The quadrupole moment Θ_xx of 1H-1,2,3-triazole from energy bounds alone

1H-1,2,3-Triazole, C₂H₃N₃, is the planar ring NH–N–N–CH–CH, numbered 1 to 5 in that order. The ring atoms lie on a circle in the yz plane, with z pointing from its centre to N1 and numbers increasing from +z towards +y, and outside bonds are radial. It has N1–N2 = 1.34, N2–N3 = 1.29, N3–C4 = 1.36, C4–C5 = 1.38, C5–N1 = 1.35, N–H = 1.01 and C–H = 1.09 Å. Ĥ is the Coulomb Hamiltonian of 6 π electrons (30 more are frozen) in 5 orbitals: π₁² π₂² π₃² of Hartree–Fock (RHF) in cc-pVDZ, and the 2 virtual π combinations closest to the STO-3G space. Its rounded integrals define a finite-basis problem, not the continuum one. Energies are in mEh, with totals counted from E(RHF) = −240.786 Eh. The Fock levels are π₁ −641 (38% on N1), π₂ −422 (41% on N3), π₃ −357 (36% on C4), π₄ 228 (37% on N2) and π₅ 318 (45% on C4). Percentages are uncertified weights of orbitals on atoms and, below, of vectors in excitations i → a of the RHF determinant (only the largest are listed).

ψ is the lowest of 50 ¹A′ states (in Cs), and A is the quadrupole moment Θ_xx, ½Σq(3x² − r²) over all charges q, about the centre of nuclear charge (in ea₀²). Operators are projected on these states. Enclose ⟨A⟩ in ψ from the concavity of the lowest energy of Ĥ + λA, using a sharp floor under the second level and these trial states, found anew at each λ in fixed orbitals: Ritz vectors in the Hartree–Fock determinant's Krylov spaces. Bounds are rounded outwards. Widths are taken from the printed bounds; other table entries, intermediate steps and diagnostics use unrounded values.

As exceptions, the worked example's bounds on ⟨A⟩, its δ, each λ* and ratios quoted in the text come from the printed numbers. The Ritz bound U is rounded up, and Temple's L down.

Shell by shell, RHF gives −8.756 (nuclei and frozen electrons) + 2×0.682 (π₁) + 2×1.255 (π₂) + 2×0.939 (π₃) ≈ −3.0. A's spectrum lies between A₋ = −3.14 and A₊ = 1.44. With ψ as a trial state, the lowest ¹A′ level of Ĥ + λ(A + 3.01) obeys E₀(λ) ≤ E₀(0) + λ(⟨A⟩ + 3.01). So ⟨A⟩ is enclosed by a Ritz bound U ≥ E₀(0) and Temple's L = E − σ²/(β − E) ≤ E₀(±λ), where E and σ are a trial state's mean energy and spread. β is the second level (at λ = 0, 35% π₃ → π₄) rounded down, and is proved by an untimed Cholesky factorization after lifting the lowest state. λ is in mEh per ea₀².

Krylov 4 (4 functions) has U = −56.491. At λ = 50, L = −51.6497 − 11.087²/(303 + 51.6497) ≈ −51.997, so ⟨A⟩ ≥ −3.01 + (−51.997 + 56.491)/50 ≈ −2.921. At λ = −20, L = −58.9658 − 13.150²/(226 + 58.9658) ≈ −59.573, so ⟨A⟩ ≤ −3.01 + (−56.491 + 59.573)/20 ≈ −2.855.
λ | E | σ | β | L | ⟨A⟩
−100 | −72.955 | 18.5 | 128 | −74.655 | ≤ −2.828
−50 | −63.369 | 14.8 | 191 | −64.226 | ≤ −2.855
−20 | −58.966 | 13.2 | 226 | −59.573 | ≤ −2.855
−10 | −57.686 | 12.7 | 237 | −58.235 | ≤ −2.835
−5 | −57.078 | 12.5 | 243 | −57.600 | ≤ −2.788
0 | −56.491 | 12.3 | 249 | −56.988 | –
10 | −55.377 | 12.0 | 260 | −55.833 | ≥ −2.945
20 | −54.340 | 11.7 | 271 | −54.760 | ≥ −2.924
50 | −51.650 | 11.1 | 303 | −51.997 | ≥ −2.921
100 | −48.380 | 11.0 | 354 | −48.682 | ≥ −2.932
200 | −45.337 | 13.2 | 444 | −45.694 | ≥ −2.957

Summed over excited states, the uncertified curvature −E₀″(0) is χ = 2×0.166²/476 (50% π₂ → π₅) + 2×0.221²/548 (46% π₁ → π₄) + 2×0.154²/757 (27% π₂ π₃ → π₄ π₅) + 2×0.214²/945 (30% π₁ π₃ → π₄²) + … ≈ 0.000827. If the uncertainty δ = U − L(0) = 0.497 and χ stayed constant, ±λ would give a width of 2δ/λ + χλ, which is least, 0.057, at λ* = √(0.994/0.000827) ≈ 35. Of the actual 0.066, rounding aside, about 43% comes from curvature, 41% from the errors of L and the rest from the error of U. Upper bounds E cannot replace L: doing so at λ = ±2 would claim [−2.89545, −2.89383], and miss the true −2.89350.

For each trial space, trying round λ in a range set by λ*, the excitation gap and A's spread, and with the width in units of 0.112, the distance from RHF's −3.006 to the uncertified true −2.894:
trial | dimension | ms each | δ | λ* | best λ tried | lower | upper | width
RHF | 1 | <0.1 | 200 | 700 | 1000, −100 | A₋ | 1.0 | 37
Krylov 2 | 2 | 0.3 | 19 | 210 | 200, −100 | −3.01 | −2.44 | 5.1
Krylov 4 | 4 | 0.4 | 0.50 | 35 | 50, −20 | −2.921 | −2.855 | 0.59
Krylov 6 | 6 | 0.6 | 0.022 | 7.3 | ±10 | −2.900 | −2.886 | 0.12
Krylov 8 | 8 | 0.7 | 0.00068 | 1.3 | ±1 | −2.8946 | −2.8924 | 0.020

From Krylov 4 to Krylov 8, δ shrinks 740-fold and the width 30-fold. The RHF value, −3.005502, is first excluded by Krylov 4, and Krylov 8 proves that correlation in this space raises ⟨A⟩ by 0.1109 to 0.1132 ea₀². ⟨A⟩ is negative, as Krylov 2 is the first to prove. Of the uncertified shift, 0.112, changes of occupation (chiefly π₁ −0.024, π₂ −0.048, π₃ −0.061, π₄ +0.080 and π₅ +0.053) supply 0.118. The other −0.006 is off-diagonal, A_pq times the density matrix, with its largest terms from π₃–π₄ (2×0.133×(−0.0145) ≈ −0.0039), π₁–π₄ (2×0.124×(−0.00844) ≈ −0.0021) and π₁–π₃ (2×0.322×(−0.00271) ≈ −0.0017).